Casimir bounds for Mn₁₁ as a sawtooth chain of 5 triangles

All 11 sites are Mn³⁺ (s = 2). H = Σ J Sᵢ·Sⱼ over 15 bonds (model values, cm⁻¹):
J = 20 on 1–2, 4–5, 5–6, 6–7, 7–8, 10–11
J = 10 on 1–3, 2–3, 3–4, 3–5, 5–7, 7–9, 8–9, 9–10, 9–11
Bound E₀, the lowest of its 4.9×10⁷ energies, by splitting H into solvable pieces.

Bounds are rounded outwards (lower ones down, upper ones up). Gaps, the slack and its shares come from the printed numbers.

If H is a sum of pieces, E₀ is at least the sum of their lowest eigenvalues. S(A) sums the spins on the sites A, so S(A)² = Σ s(s+1) + 2Σ Sᵢ·Sⱼ. Two such spins of sizes a and b, coupled to c (written a ⊗ b → c), have S(A)·S(B) = [c(c+1) − a(a+1) − b(b+1)]/2. Images are under the 8 symmetries generated by (10 11), (1 2) and (1 10)(2 11)(3 9)(4 8)(5 7).

Minimizing each bond, E₀ ≥ −6×20×2×(2 + 1) − 9×10×2×(2 + 1) = −1260. That would need S₃·S(1,2,4,5) = −4×6 = −24, below its minimum −18.

A star is a site with some of its neighbours. A linear program shares the couplings among stars:
  5 S₅·S(3,4,6,7) ≥ −5×2×(8 + 1) = −90; likewise S₇·S(5,6,8,9)
  5 S₅·S(3,4,6) ≥ −5×2×(6 + 1) = −70; likewise S₇·S(6,8,9)
  10 S₁·S(2,3) ≥ −10×2×(4 + 1) = −100; likewise S₂·S(1,3), S₁₀·S(9,11) and S₁₁·S(9,10)
  10 S₄·S(3,5) ≥ −10×2×(4 + 1) = −100; likewise S₈·S(7,9)
  10 S₆·S(5,7) ≥ −10×2×(4 + 1) = −100
Pairs in several pieces get their full J: 2×10 = 20 on 1–2; 2×5 = 10 on 3–5, 5–7; 10 + 2×5 = 20 on 4–5, 5–6 (and pairs equivalent by symmetry). So E₀ ≥ −2×90 − 2×70 − 4×100 − 2×100 − 100 = −1020. No weights do better: ⟨Sᵢ·Sⱼ⟩ = −6 on 1–2, 10–11; −4 on 1–3, 2–3, 5–7, 9–10, 9–11; −5.5 on 3–4, 8–9; −4.5 on 3–5, 4–5, 7–8, 7–9; −5 on 5–6, 6–7 obeys all such inequalities at this energy. But it makes S(3,4,5)² = 18 + 2×(−5.5 − 2×4.5) = −11, below its minimum 0.

Adding triangles:
  5 S(1,2,3)² ≥ 0; likewise S(9,10,11)²
  5 S(3,4,5)² ≥ 0; likewise S(7,8,9)²
  10 S₅·S(4,6) ≥ −10×2×(4 + 1) = −100; likewise S₇·S(6,8)
  5 S(5,6,7)² ≥ 0
  10 S₁·S₂ ≥ −10×2×(2 + 1) = −60; likewise S₁₀·S₁₁
Pairs in several pieces get their full J: 2×10 = 20 on 1–2, 4–5, 5–6 (and pairs equivalent by symmetry). Subtract the squares' s(s+1) terms, 75×6 = 450. So E₀ ≥ −2×100 − 2×60 − 450 = −770.

S(A)², S(B)² and S(A)·S(B) commute, so mixed pieces are solvable too, bonded or not:
  10 S₃·S(1,2) + 10 S(1,2)² is least at 2 ⊗ 1 → 1: 10×(−3) + 10×2 = −10 [2 images]
  10 S₃·S(4,5) + 10 S(4,5)² is least at 2 ⊗ 1 → 1: 10×(−3) + 10×2 = −10 [2 images]
  20 S₆·S(5,7) + 5 S(5,7)² is least at 2 ⊗ 4 → 2: 20×(−10) + 5×20 = −100
Subtract the squares' s(s+1) terms, 90×6 = 540. So E₀ ≥ −2×10 − 2×10 − 100 − 540 = −680.

Any state's mean energy bounds E₀ from above. A collinear state with 2, 5, 7, 10 down frustrates 1–3, 3–4, 5–7, 8–9, 9–11 and gives −6×80 − 4×40 + 5×40 = −440. In a coupled state Sᵢ acts as gᵢS(A) (projection theorem), with g = 1 at first. Joining A to B adds the energy K times the product S(A)·S(B), where K = Σ J gᵢgⱼ over the bonds between them:
  S₁₀ with S₁₁, 2 ⊗ 2 → 1: product (2 − 6 − 6)/2 = −5, K = 20, energy −100; g scales by 1/2 and 1/2.
  S₉ with S(10,11), 2 ⊗ 1 → 1: product (2 − 6 − 2)/2 = −3, K = 2×10×(1/2) = 10, energy −30; g scales by (6 − 3)/2 = 3/2 and −1/2.
  S₁ with S₂, 2 ⊗ 2 → 1: product (2 − 6 − 6)/2 = −5, K = 20, energy −100; g scales by 1/2 and 1/2.
  S₈ with S(9,10,11), 2 ⊗ 1 → 1: product (2 − 6 − 2)/2 = −3, K = 10×(3/2) = 15, energy −45; g scales by (6 − 3)/2 = 3/2 and −1/2.
  S(1,2) with S₃, 1 ⊗ 2 → 1: product (2 − 2 − 6)/2 = −3, K = 2×10×(1/2) = 10, energy −30; g scales by (2 − 3)/2 = −1/2 and 3/2.
  S(1,2,3) with S₄, 1 ⊗ 2 → 1: product (2 − 2 − 6)/2 = −3, K = 10×(3/2) = 15, energy −45; g scales by (2 − 3)/2 = −1/2 and 3/2.
  S(1,2,3,4) with S₅, 1 ⊗ 2 → 1: product (2 − 2 − 6)/2 = −3, K = 10×(−3/4) + 20×(3/2) = 22.5, energy −67.5; g scales by (2 − 3)/2 = −1/2 and 3/2.
  S₇ with S(8,9,10,11), 2 ⊗ 1 → 1: product (2 − 6 − 2)/2 = −3, K = 20×(3/2) + 10×(−3/4) = 22.5, energy −67.5; g scales by (6 − 3)/2 = 3/2 and −1/2.
  S(1…5) with S₆, 1 ⊗ 2 → 1: product (2 − 2 − 6)/2 = −3, K = 20×(3/2) = 30, energy −90; g scales by (2 − 3)/2 = −1/2 and 3/2.
  S(1…6) with S(7…11), 1 ⊗ 1 → 0: product (0 − 2 − 2)/2 = −2, K = 10×(−3/4)×(3/2) + 20×(3/2)×(3/2) = 33.75, energy −67.5.
So E₀ ≤ −2×100 − 2×30 − 2×45 − 3×67.5 − 90 = −642.5, with S = 0.

method | certified E₀ | relative gap to −648.69
15 bonds | ≥ −1260.00 | 94%
+ 51 stars | ≥ −1020.00 | 57%
+ 5 triangles | ≥ −770.00 | 19%
5 pieces as above | ≥ −680.00 | 4.8%
SDP, ⟨O†O⟩ ≥ 0 for O linear in the spins (21 moments, <0.1 s) | ≥ −720.01 | 11%
SDP, O quadratic (442 moments, 0.2 s) | ≥ −655.39 | 1.0%
collinear | ≤ −440.00 | 32%
coupled | ≤ −642.50 | 0.95%
matrix-product state (48 multiplets kept, S = 0, 2 s) | ≤ −648.69 | 0

Uncertified ⟨Sᵢ·Sⱼ⟩, averaged over images, in the matrix-product state (coupled state in brackets): −5.00 (−5.00) on 1–2, −1.46 (−1.50) on 1–3, −3.99 (−4.50) on 3–4, 1.78 (2.25) on 3–5, −4.72 (−4.50) on 4–5, −4.57 (−4.50) on 5–6, 2.58 (2.25) on 5–7. The last split's slack, −648.69 + 680 = 31.31, divides among its pieces by how far their means in that state (from unrounded correlations) exceed their minima:
piece | mean | minimum | share with images
10 S₃·S(4,5) + 10 S(4,5)² | 3.4 | −10 | 86%
20 S₆·S(5,7) + 5 S(5,7)² | −97.1 | −100 | 9%
10 S₃·S(1,2) + 10 S(1,2)² | −9.17 | −10 | 5%